Bounds on the charge gap of a 12-site piece of the triangular lattice in the Hubbard model

The sites, with one orbital each, lie on a triangular grid:

   1
 2   3   4   5
       6       7   8
         9  10  11
              12

The 17 nearest-neighbour bonds are 1–2–3–4–5, 7–8, 9–10–11–12, 1–3, 3–6, 4–6, 5–7, 6–9, 7–10, 7–11, 8–11 and 10–12. The Hamiltonian is H = −t Σ hᵢⱼ + Σ εᵢnᵢ + U Σ nᵢ↑nᵢ↓, where hᵢⱼ = Σσ (c†ᵢσ cⱼσ + h.c.) hops along a bond. Here t = −1 and U = 12, so energies are in units of |t|. The site energy εᵢ is 3 on sites 7 and 10, and 0 elsewhere.

E(N) is the lowest energy of this finite lattice model with N electrons and any spin. We bound Δ = E(13) + E(11) − 2E(12).

Bounds are rounded outwards (lower ones down, upper ones up). Differences and percentages come from the printed numbers.

The one-electron levels are −1.716, −1.715, −1.435, −1, −0.551, −0.483, 0.437, 0.656, 1.335, 2.680, 2.763 and 5.030, so 12 free electrons close a shell below a gap of 0.920. Site by site, the frontier orbitals are (0, 0, 0, 0.23, 0.12, −0.23, −0.29, 0.59, −0.12, 0.29, 0, −0.59) at −0.483 and (0, 0, 0, 0.36, 0.51, −0.36, −0.13, −0.30, −0.51, 0.13, 0, 0.30) at 0.437.

energy | N = 11 | N = 12 | N = 13 | second difference
free electrons | −13.317 | −13.800 | −13.363 | 0.920
least interaction energy | 0 | 0 | 12 | 12
best determinant found (upper bounds) | −0.321 | 3.797 | 14.093 | 6.178
Lanczos vector (upper bounds) | −1.166 | 2.959 | 12.293 | 5.209

The Lanczos vectors have spins 1/2, 0 and 1/2. To prove Δ > 0, lower bounds on E(11) and E(13) must add up to more than 2×(2.959) = 5.918. For each N we minimize ⟨H⟩ over moments for which ⟨A†B⟩ is a positive semidefinite matrix and ⟨A†(Σnᵢ − N)⟩ = 0, averaging over the four permutations of the sites that preserve H, and verify the dual solution in interval arithmetic. For N = 11 and 13 every multiplet has a member with total Sᶻ = ½, so that is fixed too. Rung 0 draws A and B from 1, cᵢσ, nᵢ, nᵢ↑nᵢ↓, cᵢ↑cᵢ↓ and the spins Sᵢ, and each later rung adds a family, all together with adjoints, spin-rotated images and i ↔ j.

rung | added | most moments | seconds | E(11) ≥ | E(12) ≥ | E(13) ≥ | Δ ≥ | Δ ≤
0 | – | 422 | 0.3 | −12.590 | −10.808 | 0.738 | −17.770 | 32.743
1 | nᵢ↓cᵢ↑ on the 12 sites | 604 | 0.6 | −3.345 | 0.924 | 10.523 | 1.260 | 9.279
2 | Sᶻᵢcⱼ↑ + S⁻ᵢcⱼ↓ on the 17 bonds | 1643 | 5.2 | −1.855 | 2.332 | 11.570 | 3.797 | 6.463
3 | Sᶻᵢcₖ↑ + S⁻ᵢcₖ↓ on the 19 pairs i, k two bonds apart | 3772 | 47 | −1.726 | 2.572 | 11.803 | 4.159 | 5.983
4 | Sᵢ×Sⱼ on the 17 bonds | 3923 | 55 | −1.724 | 2.574 | 11.803 | 4.161 | 5.979

Rung 1 is the first to prove Δ > 0. By the last, 12 electrons are favoured over both 11 and 13 for every chemical potential between 2.959 + 1.724 = 4.683 and 11.803 − 2.959 = 8.844. From rung 1 on, the interaction provably widens the free gap of 0.920. Rung 3 shows that the determinants' 6.178 is too high. The last brackets on the three energies are 0.558, 0.385 and 0.490 wide, which makes that on Δ 1.818 wide, or 35% of the trial states' |Δ|.

Rung 2 gives these bounds when it is told less about the sector.

rung 2 with | E(11) ≥ | E(12) ≥ | E(13) ≥ | Δ ≥ | Δ ≤
no condition on Sᶻ | −1.879 | 2.332 | 11.533 | 3.736 | 6.463
only ⟨Σnᵢ⟩ = N | −1.879 | 2.331 | 11.533 | 3.736 | 6.465

These are some of the last rung's uncertified moments, with the symmetry-averaged trial states' in brackets.

moment | N = 11 | N = 12 | N = 13
⟨n₁⟩ | 0.988 (1.003) | 1.002 (1.003) | 1.108 (1.139)
⟨n₃⟩ | 0.975 (0.996) | 1.002 (0.999) | 1.239 (1.310)
⟨n₄⟩ | 0.974 (0.993) | 1.003 (0.998) | 1.138 (1.171)
⟨n₅⟩ | 0.965 (0.978) | 1.010 (1.010) | 1.058 (1.040)
⟨n₇⟩ | 0.654 (0.583) | 0.969 (0.976) | 0.993 (0.979)
⟨n₈⟩ | 0.964 (0.973) | 1.011 (1.013) | 1.048 (1.010)
⟨n₁₁⟩ | 0.934 (0.944) | 1.005 (1.002) | 1.073 (1.011)
Σ⟨nᵢ↑nᵢ↓⟩ | 0.195 (0.189) | 0.292 (0.256) | 1.252 (1.243)

Around other electron numbers, rung 2 gives:

N | E(N) ≥ | E(N) ≤ | Δ ≥ | trial Δ | Δ ≤
8 | −7.221 | −6.380 | – | – | –
9 | −6.236 | −5.505 | −0.683 | 1.114 | 2.576
10 | −4.472 | −3.516 | −1.059 | 0.361 | 2.273
11 | −1.855 | −1.166 | 0.192 | 1.775 | 3.153
12 | 2.332 | 2.959 | 3.797 | 5.209 | 6.463
13 | 11.570 | 12.293 | −0.582 | 0.842 | 2.288
14 | 21.672 | 22.469 | −0.762 | 0.698 | 2.292
15 | 32.606 | 33.343 | −0.987 | 0.472 | 1.946
16 | 44.027 | 44.689 | – | – | –